Five particles on a line with contact forces, of masses 1, 1, 1, 1 and ∞

In the 1D continuum (ħ = 1), five particles with masses 1, 1, 1, 1 and ∞ have
H = p₁²/2 + p₂²/2 + p₃²/2 + p₄²/2 − 2δ(x₁₂) − 2δ(x₁₃) − 2δ(x₁₄) − 2δ(x₂₃) − 2δ(x₂₄) + δ(x₃₄) − 3δ(x₃₅) − 3δ(x₄₅).
E is the bottom of the spectrum, with particle 5 fixed, with no exchange symmetry imposed. Here xᵢⱼ = xᵢ − xⱼ.

Final and intermediate bounds are rounded outwards (lower ones down, upper ones up). Percentage gaps come from the printed bounds.

1. Pairs. If the momentum k is conjugate to a separation x, the lowest level of ak² − gδ(x) is −g²/(4a). A sum of such terms is at least the sum of their minima, and repulsions can be dropped. If each particle splits its kinetic energy equally among its attractive pairs, they get a = 1/3, 1/3, 1/3, 1/3, 1/3, 1/6, 1/6, and E ≥ −(5·4/(1/3) + 2·9/(1/6))/4 = −42.

2. Local energy. The kinks of ψ = exp(−(1/2)(2|x₁₂| + 2|x₁₃| + 2|x₁₄| + 2|x₂₃| + 2|x₂₄| − |x₃₄| + 6|x₃₅| + 6|x₄₅|)) cancel every δ. With the particles in a given order, ψ decays along each gap at a rate that sums the coefficients across it. Let Q = Σ (change of rate at a particle)²/(its mass). With rates in units of 1/2, Hψ/ψ = −(1/8)Q. Up to symmetry, with relative multiplicities marked ×, the orders are
12345 (×2): rates 6, 8, 9, 12; Q = 6² + 2² + 1² + 3² = 50
12354 (×2): rates 6, 8, 9, 9; Q = 6² + 2² + 1² + 9² = 122
12534 (×2): rates 6, 8, 20, 9; Q = 6² + 2² + 11² + 9² = 242
13245 (×2): rates 6, 11, 9, 12; Q = 6² + 5² + 2² + 3² = 74
13254 (×2): rates 6, 11, 9, 9; Q = 6² + 5² + 2² + 9² = 146
13425 (×2): rates 6, 11, 18, 12; Q = 6² + 5² + 7² + 6² = 146
13452 (×2): rates 6, 11, 18, 6; Q = 6² + 5² + 7² + 6² = 146
13524 (×2): rates 6, 11, 11, 9; Q = 6² + 5² + 2² + 9² = 146
13542: rates 6, 11, 11, 6; Q = 6² + 5² + 5² + 6² = 122
15234 (×2): rates 6, 18, 20, 9; Q = 6² + 2² + 11² + 9² = 242
15324 (×2): rates 6, 18, 11, 9; Q = 6² + 7² + 2² + 9² = 170
31245 (×2): rates 9, 11, 9, 12; Q = 9² + 2² + 2² + 3² = 98
31254 (×2): rates 9, 11, 9, 9; Q = 9² + 2² + 2² + 9² = 170
31425 (×2): rates 9, 11, 18, 12; Q = 9² + 2² + 7² + 6² = 170
31524: rates 9, 11, 11, 9; Q = 9² + 2² + 2² + 9² = 170
34125 (×2): rates 9, 20, 18, 12; Q = 9² + 11² + 2² + 6² = 242
By Barta's inequality a worst order, 12534, gives E ≥ −(1/8)·242 = −30.25.

3. The same ψ as a trial state. An order's weight is its relative multiplicity (1 unless marked) over the product of its rates:
Σ weights = 2/5184 + 2/3888 + 2/8640 + 2/7128 + 2/5346 + 2/14256 + 2/7128 + 2/6534 + 1/4356 + 2/19440 + 2/10692 + 2/10692 + 2/8019 + 2/21384 + 1/9801 + 2/38880 ≤ 0.0037164,
Σ weights·Q = 100/5184 + 244/3888 + 484/8640 + 148/7128 + 292/5346 + 292/14256 + 292/7128 + 292/6534 + 122/4356 + 484/19440 + 340/10692 + 196/10692 + 340/8019 + 340/21384 + 170/9801 + 484/38880 ≥ 0.51071,
so E ≤ −(1/8)·0.51071/0.0037164 ≤ −17.17.

Result: −30.25 ≤ E ≤ −17.17. Relative to the trial state's total binding, 17.17, the gaps are 145% (equal shares) and 76.2% (local energy). Orders equivalent to 12534 hold 6.2% of ψ², and those equivalent to 12354, with the largest weight, hold 13.8%.

The same argument bounds each pair of fragments. Their largest Q (0 for one without attraction) add up to one of these values, each shown for one split:
2345 and 1: 4² + 9² + 7² = 146
1245 and 3: 4² + 10² = 116
1234 and 5: 6² + 2² + 5² + 3² = 74
345 and 12: 5² + 7² + 2² + 2² = 82
245 and 13: 2² + 8² + 2² + 2² = 76
234 and 15: 4² + 3² + 1² = 26
125 and 34: 2² + 2² = 8
124 and 35: 4² + 4² + 6² = 68
So the break-up threshold is at least −(1/8)·146 = −18.25, which is too low for −17.17 to prove binding.

Second case. Five particles with masses 1, 1, 1, 1 and ∞ have
H = p₁²/2 + p₂²/2 + p₃²/2 + p₄²/2 − δ(x₁₂) − 2δ(x₁₃) − 2δ(x₁₄) − 2δ(x₁₅) − 2δ(x₂₃) − 2δ(x₂₄) − 2δ(x₂₅) − 2δ(x₃₄) − 3δ(x₃₅) − 3δ(x₄₅).

1. Pairs. If each particle splits its kinetic energy equally among its pairs, they get a = 1/4, 1/4, 1/4, 1/8, 1/4, 1/4, 1/8, 1/4, 1/8, 1/8, and E ≥ −(1/(1/4) + 5·4/(1/4) + 2·4/(1/8) + 2·9/(1/8))/4 = −73.

2. Local energy. The kinks of ψ = exp(−(1/2)(|x₁₂| + 2|x₁₃| + 2|x₁₄| + 4|x₁₅| + 2|x₂₃| + 2|x₂₄| + 4|x₂₅| + 2|x₃₄| + 6|x₃₅| + 6|x₄₅|)) cancel every δ. With rates in units of 1/2, Hψ/ψ = −(1/8)Q. Up to symmetry, with relative multiplicities marked ×, the orders are
12345 (×2): rates 9, 16, 20, 20; Q = 9² + 7² + 4² = 146
12354 (×2): rates 9, 16, 20, 12; Q = 9² + 7² + 4² + 12² = 290
12534 (×2): rates 9, 16, 20, 12; Q = 9² + 7² + 8² + 12² = 338
13245 (×2): rates 9, 17, 20, 20; Q = 9² + 8² + 3² = 154
13254 (×2): rates 9, 17, 20, 12; Q = 9² + 8² + 3² + 12² = 298
13425 (×2): rates 9, 17, 21, 20; Q = 9² + 8² + 4² + 1² = 162
13452 (×2): rates 9, 17, 21, 9; Q = 9² + 8² + 4² + 9² = 242
13524 (×2): rates 9, 17, 17, 12; Q = 9² + 8² + 5² + 12² = 314
13542: rates 9, 17, 17, 9; Q = 9² + 8² + 8² + 9² = 290
15234 (×2): rates 9, 21, 20, 12; Q = 9² + 1² + 8² + 12² = 290
15324 (×2): rates 9, 21, 17, 12; Q = 9² + 4² + 5² + 12² = 266
31245 (×2): rates 12, 17, 20, 20; Q = 12² + 5² + 3² = 178
31254 (×2): rates 12, 17, 20, 12; Q = 12² + 5² + 3² + 12² = 322
31425 (×2): rates 12, 17, 21, 20; Q = 12² + 5² + 4² + 1² = 186
31524: rates 12, 17, 17, 12; Q = 12² + 5² + 5² + 12² = 338
34125 (×2): rates 12, 20, 21, 20; Q = 12² + 8² + 1² + 1² = 210
By Barta's inequality a worst order, 12534, gives E ≥ −(1/8)·338 = −42.25.

3. The same ψ as a trial state.
Σ weights = 2/57600 + 2/34560 + 2/34560 + 2/61200 + 2/36720 + 2/64260 + 2/28917 + 2/31212 + 1/23409 + 2/45360 + 2/38556 + 2/81600 + 2/48960 + 2/85680 + 1/41616 + 2/100800 ≤ 0.00067323,
Σ weights·Q = 292/57600 + 580/34560 + 676/34560 + 308/61200 + 596/36720 + 324/64260 + 484/28917 + 628/31212 + 290/23409 + 580/45360 + 532/38556 + 356/81600 + 644/48960 + 372/85680 + 338/41616 + 420/100800 ≥ 0.17769,
so E ≤ −(1/8)·0.17769/0.00067323 ≤ −32.99.

Result: −42.25 ≤ E ≤ −32.99. Relative to the trial state's total binding, 32.99, the gaps are 121% (equal shares) and 28.1% (local energy). Orders equivalent to 12534 hold 8.6% of ψ², and those equivalent to 13452, with the largest weight, hold 10.3%.

The same argument bounds each pair of fragments. Their largest Q add up to one of these values, each shown for one split:
2345 and 1: 10² + 4² + 10² = 216
1245 and 3: 7² + 5² + 10² = 174
1234 and 5: 5² + 3² + 2² + 6² = 74
345 and 12: 8² + 8² + 1² + 1² = 130
245 and 13: 6² + 8² + 2² + 2² = 108
234 and 15: 4² + 4² + 4² = 48
125 and 34: 5² + 5² + 2² + 2² = 58
124 and 35: 3² + 1² + 4² + 6² = 62
So the break-up threshold is at least −(1/8)·216 = −27, and the cluster is bound by at least 5.99.

Third case. Five particles with masses 1, 1, 1, 1 and ∞ have
H = p₁²/2 + p₂²/2 + p₃²/2 + p₄²/2 − 6δ(x₁₃) − 6δ(x₁₄) − δ(x₁₅) − 6δ(x₂₃) − 6δ(x₂₄) − δ(x₂₅) − 2δ(x₃₄) − 2δ(x₃₅) − 2δ(x₄₅).

1. Pairs. If each particle splits its kinetic energy equally among its attractive pairs, they get a = 7/24, 7/24, 1/6, 7/24, 7/24, 1/6, 1/4, 1/8, 1/8, and E ≥ −(4·36/(7/24) + 2/(1/6) + 4/(1/4) + 2·4/(1/8))/4 = −1025/7 ≥ −146.43.

2. Local energy. The kinks of ψ = exp(−(3|x₁₃| + 3|x₁₄| + |x₁₅| + 3|x₂₃| + 3|x₂₄| + |x₂₅| + |x₃₄| + 2|x₃₅| + 2|x₄₅|)) cancel every δ. With rates in units of 1, Hψ/ψ = −(1/2)Q. Up to symmetry, with relative multiplicities marked ×, the orders are
12345 (×2): rates 7, 14, 11, 6; Q = 7² + 7² + 3² + 5² = 132
12354 (×2): rates 7, 14, 11, 9; Q = 7² + 7² + 3² + 9² = 188
12534 (×2): rates 7, 14, 16, 9; Q = 7² + 7² + 7² + 9² = 228
13245 (×2): rates 7, 10, 11, 6; Q = 7² + 3² + 1² + 5² = 84
13254 (×2): rates 7, 10, 11, 9; Q = 7² + 3² + 1² + 9² = 140
13425 (×2): rates 7, 10, 11, 6; Q = 7² + 3² + 1² + 5² = 84
13452 (×2): rates 7, 10, 11, 7; Q = 7² + 3² + 1² + 7² = 108
13524 (×2): rates 7, 10, 10, 9; Q = 7² + 3² + 1² + 9² = 140
13542: rates 7, 10, 10, 7; Q = 7² + 3² + 3² + 7² = 116
15234 (×2): rates 7, 11, 16, 9; Q = 7² + 5² + 7² + 9² = 204
15324 (×2): rates 7, 11, 10, 9; Q = 7² + 1² + 1² + 9² = 132
31245 (×2): rates 9, 10, 11, 6; Q = 9² + 1² + 1² + 5² = 108
31254 (×2): rates 9, 10, 11, 9; Q = 9² + 1² + 1² + 9² = 164
31425 (×2): rates 9, 10, 11, 6; Q = 9² + 1² + 1² + 5² = 108
31524: rates 9, 10, 10, 9; Q = 9² + 1² + 1² + 9² = 164
34125 (×2): rates 9, 16, 11, 6; Q = 9² + 7² + 5² + 5² = 180
By Barta's inequality the worst order, 12534, gives E ≥ −(1/2)·228 = −114.

3. The same ψ as a trial state.
Σ weights = 2/6468 + 2/9702 + 2/14112 + 2/4620 + 2/6930 + 2/4620 + 2/5390 + 2/6300 + 1/4900 + 2/11088 + 2/6930 + 2/5940 + 2/8910 + 2/5940 + 1/8100 + 2/9504 ≤ 0.0044049,
Σ weights·Q = 264/6468 + 376/9702 + 456/14112 + 168/4620 + 280/6930 + 168/4620 + 216/5390 + 280/6300 + 116/4900 + 408/11088 + 264/6930 + 216/5940 + 328/8910 + 216/5940 + 164/8100 + 360/9504 ≥ 0.57576,
so E ≤ −(1/2)·0.57576/0.0044049 ≤ −65.35.

Result: −114 ≤ E ≤ −65.35. Relative to the trial state's total binding, 65.35, the gaps are 124% (equal shares) and 74.4% (local energy). Orders equivalent to 12534 hold 3.2% of ψ², and those equivalent to 13245, with the joint largest weight, hold 9.8%.

The same argument bounds each pair of fragments. Their largest Q add up to one of these values, each shown for one split:
2345 and 1: 7² + 4² + 6² = 101
1245 and 3: 4² + 4² + 8² = 96
1234 and 5: 6² + 6² + 5² + 7² = 146
345 and 12: 3² + 3² = 18
245 and 13: 4² + 5² + 3² + 3² = 59
234 and 15: 6² + 2² + 4² + 1² = 57
125 and 34: 1² + 1² + 1² + 1² = 4
124 and 35: 3² + 3² + 6² + 2² = 58
So the break-up threshold is at least −(1/2)·146 = −73, which is too low for −65.35 to prove binding.